SU(2) electrons at fillings 2/5, 2/3 and 11/10 of graphene's N = 1 Landau level, with softened Coulomb repulsion

Electrons with two degenerate flavours on the infinite plane are confined to graphene's N = 1 Landau level, with ν particles per flux quantum. Lengths are in magnetic lengths ℓ, and energies in e²/ℓ. The Coulomb law is softened over a length 0.5. The pair potential is v(r) = 1/√(r² + 0.25), with transform v̂(k) = 2π exp(−0.5k)/k. The level's form factor is F = 1 − (1/4)x, with x = k². We bound ε, the least interaction energy per particle less the uniform mean field, over all flavour states, in this projected model.

Bounds are rounded outwards: lower ones and their terms down, and upper ones (the trial states' energies) up. Gaps and percentages come from the printed numbers.

The guiding centres Rⱼ have a structure factor s = ⟨|Σⱼ exp(ik·Rⱼ)|²⟩/N ≥ 0, averaged over angles and without the mean density's peak. Write x = k² and [f] = ∫s f exp(−x/2) dx. A particle has on average aₘ = 2ν − 2(−1)ᵐ + [Lₘ] ≥ 0 partners of relative angular momentum m, with Laguerre's Lₘ(x). Swapping a pair's flavours gives −(−1)ᵐ, so the SU(2) generators' structure factor, also nonnegative, has moments [Lₘ]′ = 3 − (3/2)aₘ for even m and −3 + (1/2)aₘ for odd m. Pairs of holes can't be negative in number either, so aₘ ≥ 12 − 12/ν for odd m and 4 − 4/ν for even m. With U = (1 − (1/4)x)² v̂/(4π), ε = ε₀ + [U]/2, where ε₀ = −½∫U exp(−x/2) dx = −0.33224, rounded down. Since s ≥ 0, any W ≤ U has [W] ≤ [U], and any Y ≥ 0 has [Y] ≥ 0. A certificate is a W whose moment the constraints bound from below. Interval arithmetic proves each inequality for all x > 0.

ν = 2/5.
W = 0.0576L₀ + 0.022995L₁ + 0.007315L₂ + 0.0001L₃ − 0.000375L₄ + 0.00007L₅ + 0.00016L₆ + 0.000095L₇ = 0.08796 − 0.0384x + 0.01046x²/2 − 0.005825x³/6 + 0.0057x⁴/24 − 0.003025x⁵/120 + 0.000825x⁶/720 − 0.000095x⁷/5040 ≤ U
Y = 0.00052L₀ + 0.00009L₁ + 0.00025L₂ + 0.0002L₃ + 0.00025L₄ + 0.00014L₅ + 0.00004L₆ − 0.00001L₇ = 0.00148 − 0.00306x + 0.00414x²/2 − 0.00305x³/6 + 0.0012x⁴/24 − 0.00017x⁵/120 − 0.00003x⁶/720 + 0.00001x⁷/5040 ≥ 0

x | 0.5 | 1.2 | 2 | 3.1 | 4 | 6.7 | 11.7 | 19.7
U | 0.3801 | 0.1293 | 0.0436 | 0.0060 | 0 | 0.0241 | 0.0979 | 0.1886
W | 0.0700 | 0.0482 | 0.0274 | 0.0059 | −0.0047 | 0.0039 | 0.0969 | 0.1852
Y | 0.0004 | 0.00001 | 0.0003 | 0.0009 | 0.0010 | 0.0001 | 0.0139 | 0.0347

So [W] − [Y]′ = 0.08096 − 0.17592ν + 0.05838a₀ + 0.02295a₁ + 0.00769a₂ + 0.00022a₆ + 0.0001a₇, and ε ≥ −0.33224 + 0.00529 = −0.32695.

ν = 2/3. No short certificate was found that gains much.

ν = 11/10. No short certificate was found that gains much.

Upper bounds come from Hartree–Fock states with full flavours and one partly filled. Uniform occupation f of a flavour gives its particles fε₀.

State | ν = 2/5 | ν = 2/3 | ν = 11/10
uniform occupation | −0.1328 | −0.2214 | −0.3050
stripes | −0.2696 (period 4.4) | −0.2955 (period 4.5) | −0.3179 (period 6.8)
triangular Wigner crystal | −0.2866 | −0.3076 (of holes) | −0.3210
triangular crystal of 2-particle bubbles | −0.2726 | −0.2943 (of holes) | −0.3108
triangular crystal of 3-particle bubbles | −0.2480 | −0.2758 (of holes) | –

Optimized lower bounds follow, first from the pair constraints up to a given m, and last with one group of them left out.

Constraints | ν = 2/5 | ν = 2/3 | ν = 11/10 | Time
s ≥ 0 alone | −0.3323 | −0.3323 | −0.3323 | –
m ≤ 1 | −0.3305 | −0.3323 | −0.3323 | 0.05 s
m ≤ 3 | −0.3272 | −0.3323 | −0.3323 | 0.05 s
m ≤ 5 | −0.3272 | −0.3323 | −0.3323 | 0.07 s
m ≤ 7 | −0.3269 | −0.3323 | −0.3323 | 0.08 s
m ≤ 11 | −0.3263 | −0.3323 | −0.3323 | 0.1 s
m ≤ 15 | −0.3261 | −0.3323 | −0.3323 | 0.2 s
m ≤ 19 | −0.3261 | −0.3323 | −0.3323 | 0.2 s
m ≤ 19 without aₘ ≥ 0 | −0.3323 | −0.3323 | −0.3323 | –
m ≤ 19 without the flavour channel | −0.3270 | −0.3323 | −0.3323 | –
m ≤ 19 without hole pairs | – | – | −0.3323 | –

With gaps relative to the best trial energy:
At ν = 2/5, −0.3261 ≤ ε ≤ −0.2866 (14%); at maximal polarization, the pair constraints of the one partly filled flavour give ε ≥ −0.3243.
At ν = 2/3, −0.3323 ≤ ε ≤ −0.3076 (8.0%); at maximal polarization, the pair constraints of the one partly filled flavour give ε ≥ −0.3241.
At ν = 11/10, −0.3323 ≤ ε ≤ −0.3210 (3.5%); at maximal polarization, the pair constraints of the one partly filled flavour give ε ≥ −0.3216.

The first amplitudes at the relaxations' optima are uncertified, and 0 means under 0.0005. They're left out for ν = 2/3 and ν = 11/10.

m | 0 | 1 | 2 | 3 | 4 | 5 | 6 | 7
pseudopotential Vₘ | 0.573 | 0.432 | 0.345 | 0.286 | 0.249 | 0.223 | 0.203 | 0.188
ν = 2/5: aₘ with pair constraints | 0 | 0 | 0 | 0.83 | 3.48 | 1.86 | 0 | 0
in the best trial state | 0 | 0.58 | 0 | 2.01 | 0 | 2.12 | 0 | 1.28